One qubit and two modes with anisotropic and tilted coupling

With Pauli matrices X, Y, Z and untruncated oscillators a and b, in units of a's quantum,
H = 1.5Z + a†a + b†b + [(0.8X + 0.4iY)a† + h.c.] + (X + 0.5Z)(b + b†).
Bound the ground energy E from below, by sums of squares and by constraints on the ground state's moments.

Bounds are rounded outwards (lower ones down, upper ones up). Gaps and percentages come from the printed numbers, unless stated otherwise.

H is real. A Ritz state with up to 16 quanta gives E ≤ −2.64695097, which is S ≈ 1.15 below the uncoupled level at −1.500. Dropping the squares A†A with A = 0.8X + 0.4iY + a and A†A with A = X + 0.5Z + b leaves −2.05 + 2.14Z, so E ≥ −4.1900, a gap of 1.3 S.

Any other squares A†A may be dropped too, if what remains acts on the qubit alone. Letting A combine a, a†, b, b† and qubit operators of the same symmetry gives −2.8892, closing 84% of that gap. Further terms in A, the best pair first, with the runners-up in brackets:
Za and Za†: −2.7538, 93% closed (in their place, the pair with Zb would reach about −2.7723 and that with Xb −2.7944).
Xb and Xb†: −2.6926, 97% closed (in their place, the pair with iYa would reach about −2.7231 and that with iYb −2.7319).
Xa and Xa†: −2.6655, 99% closed (in their place, the pair with iYb would reach about −2.6666 and that with Zb −2.6870).
iYb and iYb†: −2.6493, 99.8% closed (in their place, the pair with Zb would reach about −2.6518 and that with iYa −2.6630).

Pruned and rounded, such a certificate is H = R + Σ Qᵢⱼvᵢ†vⱼ, with Q positive semidefinite and given by its lower triangle:
v = (1, X, iY, b, b†, Za, Za†, Xb, Xb†),
Q = [0.306; −0.058, 0.937; −0.217, −0.75, 1.22; −0.016, 0.293, −0.19, 0.099; −0.016, 0.293, −0.19, 0.097, 0.098; 0.04, 0.085, 0.471, 0.096, 0.096, 0.88; −0.04, −0.315, 0.329, −0.096, −0.096, 0, 0.12; 0.471, −0.167, −0.345, −0.058, −0.058, −0.061, −0.039, 0.75; −0.057, 0.199, −0.155, 0.058, 0.058, −0.039, −0.061, −0.097, 0.053].
Expanding reproduces H's terms with oscillators, for example:
Xa: 0.471 + 0.329 = 0.8
iYa: −0.085 − 0.315 = −0.4
Xb: 0.471 − 0.057 + 0.293 + 0.293 = 1
Zb: 0.345 + 0.155 = 0.5
a†a: 0.88 + 0.12 = 1
b†b: 0.099 + 0.098 + 0.75 + 0.053 = 1
b: −0.016 − 0.016 − 0.167 + 0.199 = 0
Za: 0.04 − 0.04 = 0
iYb: 0.19 − 0.19 = 0
b²: 0.097 − 0.097 = 0
What remains is R = −2.734, so E ≥ −2.734. This short version closes 94% of the first gap.

Allowing every A that is linear in the oscillators is the same as minimizing ⟨H⟩ over moments of degree 2 with all ⟨A†A⟩ ≥ 0, and gives −2.6493. An eigenstate also has ⟨[H, O]⟩ = 0, which that optimum violates. Of the most violated cases, these four gain most, with shares from unrounded bounds:
[H, Zb] = −0.5 − iY − Zb + 0.8(Xab − Xa†b) − 1.6i(Yab + Ya†b) − 2i(Yb² + Yb†b) has the mean 0.14. Imposed alone, it closes 28% of what is left.
[H, Za] = −0.4X − 0.8iY − Za + 0.8(Xa² − Xa†a) − 1.6i(Ya² + Ya†a) − 2i(Yab + Yb†a) has the mean 0.078. Imposed alone, it closes 15% of what is left.
[H, iYb] = 0.5X − Z + 3Xb − iYb − 1.6(Zab + Za†b) + Xb² + Xb†b − 2(Zb² + Zb†b) has the mean 0.15. Imposed alone, it closes 11% of what is left.
[H, Xb] = −1 + 0.5iY − Xb + 3iYb − 0.8(Zab − Za†b) + i(Yb² + Yb†b) has the mean −0.032. Imposed alone, it closes 7.2% of what is left.
A ground state has ⟨O†[H, O]⟩ ≥ 0 as well, since O cannot lower its energy. The cases that limit the fourth moments are
O = a²: ⟨1.6Xa†²a + 0.8iYa†²a + 2a†²a²⟩ ≤ 0.
O = ab: ⟨Xa†b†a + 0.5Za†b†a + 0.8Xa†b†b + 0.4iYa†b†b + 2a†b†ab⟩ ≤ 0.
O = b²: ⟨2Xb†²b + Zb†²b + 2b†²b²⟩ ≤ 0.

In the table O runs over the products whose commutator fits the degree, and ⟨Oᵢ†[H, Oⱼ]⟩ is a positive matrix.
constraints | moments | lower bound | gap/S | time
degree 2: squares | 32 | −2.6493 | 0.0020 | 8 ms
and [H, O] | 32 | −2.6480 | 9.1e-4 | 9 ms
and O†[H, O] | 32 | −2.6480 | 9.1e-4 | 10 ms
degree 4: squares alone | 145 | −2.6493 | 0.0020 | 40 ms
and O†[H, O] for O = a², ab, b² | 145 | −2.64775 | 6.9e-4 | 40 ms
and [H, O] | 145 | −2.64726 | 2.7e-4 | 40 ms
and O†[H, O] | 145 | −2.64695118 | 1.8e-7 | 0.1 s
Squares of degree 4 alone gain nothing, as their quartic terms cannot cancel. The solver's residuals are bounded with the ground state's ‖aᵏψ‖ ≤ 1.2ᵏ and ‖bᵏψ‖ ≤ 1.5ᵏ, which follow from taking those powers for O. Maximizing ⟨H⟩ under the last row's constraints gives E ≤ −2.6469477 with no trial state.

With ⟨H⟩ held below the Ritz bound, the sixth row encloses these moments of the equal mixture of ground states:
moment | first row's optimum (uncertified) | proved
⟨Z⟩ | −0.667 | [−0.6733, −0.6723]
⟨Xa⟩ | −0.475 | [−0.4733, −0.4723]
⟨iYa⟩ | 0.119 | [0.1176, 0.1181]
⟨Xb⟩ | −0.739 | [−0.745, −0.742]
⟨Zb⟩ | −0.631 | [−0.649, −0.647]
⟨a²⟩ | 0.333 | [0.3306, 0.3316]
⟨a†a⟩ | 0.312 | [0.314, 0.317]
⟨b†b⟩ | 1.004 | [1.030, 1.034]